Nine strictly correlated electrons in a dome-shaped dot with a dome-shaped core

In the continuous plane, nine electrons have a density ρ that is the sum of a part ∝ (1 − r²/4)³ for r < 2, holding 4, and a part ∝ (1 − r²/36)³ for r < 6, holding 5. Pairs at distance d repel with w = 1/d − 1/√(d² + 16). V is the least mean repulsion of any plan, a joint distribution of the 9 positions with density ρ.

Bounds on V are rounded outwards (lower ones down, upper ones up), and percentages come from the printed numbers unless stated otherwise.

A first bound uses only ∫r²ρ = 4·0.8 + 5·7.2 = 39.2. As Σ_{i<j} d² = 9Σ|r_i|² − |Σr_i|², the mean d² of the 36 pairs is at most (1/4)·39.2 = 9.8, and since w is falling and convex in d², V is at least 36 times w at that d²: V ≥ 4.41.

Upper bounds. The mean number N(r) within r is 1, 2, … at r = 0.488, 0.723, 0.940, 1.18, 1.50, 2.08, 2.71, 3.45. Cut ρ into 1800 thin annuli of equal weight, deal them into 200 equally likely configurations, optimize each one's angles and rotate it at random. Placing electrons at N(r) = t, 1 + t, 2 + t, … for 0 < t < 1 gives V ≤ 9.9392, the zigzag t, 2 − t, 2 + t, 4 − t, 4 + t, … gives 9.8487, and annealing the deal gives 9.8254 (7 s).

Lower bounds. Suppose w ≥ g = u(r) + u(r′) + Σ_{l≤L} K_l(r, r′) cos lθ at all radii and mutual angles θ, where each kernel K_l is positive semidefinite. Summed over all pairs and self-pairs, its term is a sum of squared multipole moments, which average at least those of ρ (zero for l > 0). So V ≥ 8∫ρu + ½∬ρρK₀ − ½Σ∫ρK_l(r, r). A semidefinite program finds g in 18 radial splines, and interval arithmetic checks it everywhere, lowering it slightly where needed. Gaps to the best plan are relative to its repulsion:
L | unknowns | V ≥ | gap | time | g at r = r′ = 1.3
0 | 171 | 6.6047 | 33% | 5 s | 0.175
1 | 342 | 9.0389 | 8.0% | 8 s | 0.309 + 0.178 cos θ
2 | 513 | 9.6777 | 1.5% | 9 s | 0.387 + 0.284 cos θ + 0.072 cos 2θ
3 | 684 | 9.7992 | 0.27% | 9 s | 0.424 + 0.341 cos θ + 0.110 cos 2θ + 0.026 cos 3θ
4 | 855 | 9.8007 | 0.25% | 11 s | 0.427 + 0.345 cos θ + 0.113 cos 2θ + 0.028 cos 3θ + 0.001 cos 4θ
6 | 1197 | 9.8036 | 0.22% | 12 s | 0.426 + 0.346 cos θ + 0.113 cos 2θ + 0.028 cos 3θ + 0.001 cos 4θ + 0.001 cos 5θ
8 | 1539 | 9.8060 | 0.20% | 19 s | 0.427 + 0.346 cos θ + 0.111 cos 2θ + 0.030 cos 3θ + 0.001 cos 5θ + 0.002 cos 7θ
12 | 2223 | 9.8062 | 0.20% | 31 s | 0.427 + 0.347 cos θ + 0.111 cos 2θ + 0.030 cos 3θ + 0.001 cos 5θ + 0.002 cos 7θ
Terms of g under 0.0005 in size are left out.

So 9.8062 ≤ V ≤ 9.8254. What follows is uncertified. In the best plan, multipole fluctuations account for 9% of the unrounded gap (l = 0), 14% (l = 1), 5% (l = 2), 6% (l = 3) and 2% (l = 4). The rest is any other l, w − g on the plan's pairs, and discretization.

The bound's derivative approximates the Kantorovich potential v = δV/δρ; a trap −v would balance the repulsion. The last three columns are averages over the best plan, for an electron at r and for the count within r:
r | N(r) | ρ | v − v(4.5) | outward force | distance to nearest neighbour | count's variance
0.21 | 0.20 | 1.4 | 4.38 | 0.85 | 0.90 | 0.16
0.37 | 0.60 | 1.3 | 4.20 | 1.4 | 0.91 | 0.24
0.6 | 1.45 | 1.1 | 3.79 | 2.0 | 0.93 | 0.30
0.8 | 2.35 | 0.92 | 3.38 | 2.1 | 0.98 | 0.38
0.98 | 3.18 | 0.72 | 2.99 | 2.1 | 0.97 | 0.17
1.2 | 4.08 | 0.49 | 2.55 | 1.9 | 1.1 | 0.50
1.5 | 4.99 | 0.25 | 2.02 | 1.6 | 1.2 | 0.14
1.9 | 5.72 | 0.13 | 1.45 | 1.2 | 1.5 | 0.29
2.5 | 6.67 | 0.10 | 0.866 | 0.78 | 2.0 | 0.29
3.1 | 7.56 | 0.070 | 0.482 | 0.52 | 2.4 | 0.41
3.8 | 8.36 | 0.038 | 0.190 | 0.33 | 2.9 | 0.32
4.5 | 8.82 | 0.015 | 0 | 0.22 | 3.5 | 0.15

How closely the rounded series for g follow w at r = r′ = 1.3 (rounded and not yet lowered, they can slightly exceed it):
θ | w | L = 1 | L = 2 | L = 4 | L = 12
15° | 2.698 | 0.481 | 0.724 | 0.878 | 0.879
30° | 1.240 | 0.463 | 0.669 | 0.782 | 0.780
45° | 0.762 | 0.435 | 0.588 | 0.650 | 0.652
60° | 0.531 | 0.398 | 0.493 | 0.515 | 0.517
75° | 0.399 | 0.355 | 0.398 | 0.399 | 0.399
90° | 0.317 | 0.309 | 0.315 | 0.315 | 0.316
105° | 0.263 | 0.263 | 0.251 | 0.260 | 0.263
120° | 0.226 | 0.220 | 0.209 | 0.226 | 0.227
150° | 0.186 | 0.155 | 0.177 | 0.184 | 0.185
180° | 0.175 | 0.131 | 0.175 | 0.168 | 0.158

Each program's dual is a relaxed pair distribution. In any plan 9 + 2⟨Σ_{i<j} cos lθ⟩ is a mean square, but these distributions need to keep it nonnegative only for l ≤ L:
l | L = 1 | L = 2 | L = 4 | L = 12 | plan
1 | 0.3 | 0.2 | 0.4 | 0.4 | 0.3
2 | −55 | 1.5 | 0.3 | 0.3 | 0.2
3 | 30 | −41 | 4 | 5 | 3
4 | 61 | 40 | 3 | 1.2 | 5
5 | −20 | 4 | 20 | 24 | 19
6 | −24 | 34 | 4 | 8 | 13

Some of the plan's configurations, as radii and angles from the outermost, with their repulsion before rounding:
3.2 at 0°, 2.9 at 101°, 2.5 at 268°, 2.3 at 186°, 1.1 at 48°, 1.0 at 319°, 0.86 at 136°, 0.77 at 230°, 0.15 at 27°: repulsion 9.80
3.9 at 0°, 3.4 at 165°, 2.4 at 82°, 1.7 at 262°, 1.2 at 328°, 1.1 at 197°, 0.80 at 40°, 0.76 at 123°, 0.26 at 269°: repulsion 9.85
4.0 at 0°, 3.8 at 158°, 2.1 at 79°, 1.6 at 291°, 1.5 at 221°, 1.0 at 358°, 0.92 at 154°, 0.57 at 74°, 0.34 at 262°: repulsion 9.83
5.3 at 0°, 2.7 at 148°, 2.0 at 260°, 2.0 at 70°, 1.4 at 329°, 1.1 at 199°, 0.68 at 31°, 0.65 at 124°, 0.40 at 273°: repulsion 9.78
4.7 at 0°, 2.9 at 138°, 2.2 at 264°, 1.8 at 64°, 1.3 at 330°, 1.3 at 198°, 0.70 at 130°, 0.53 at 32°, 0.46 at 260°: repulsion 9.80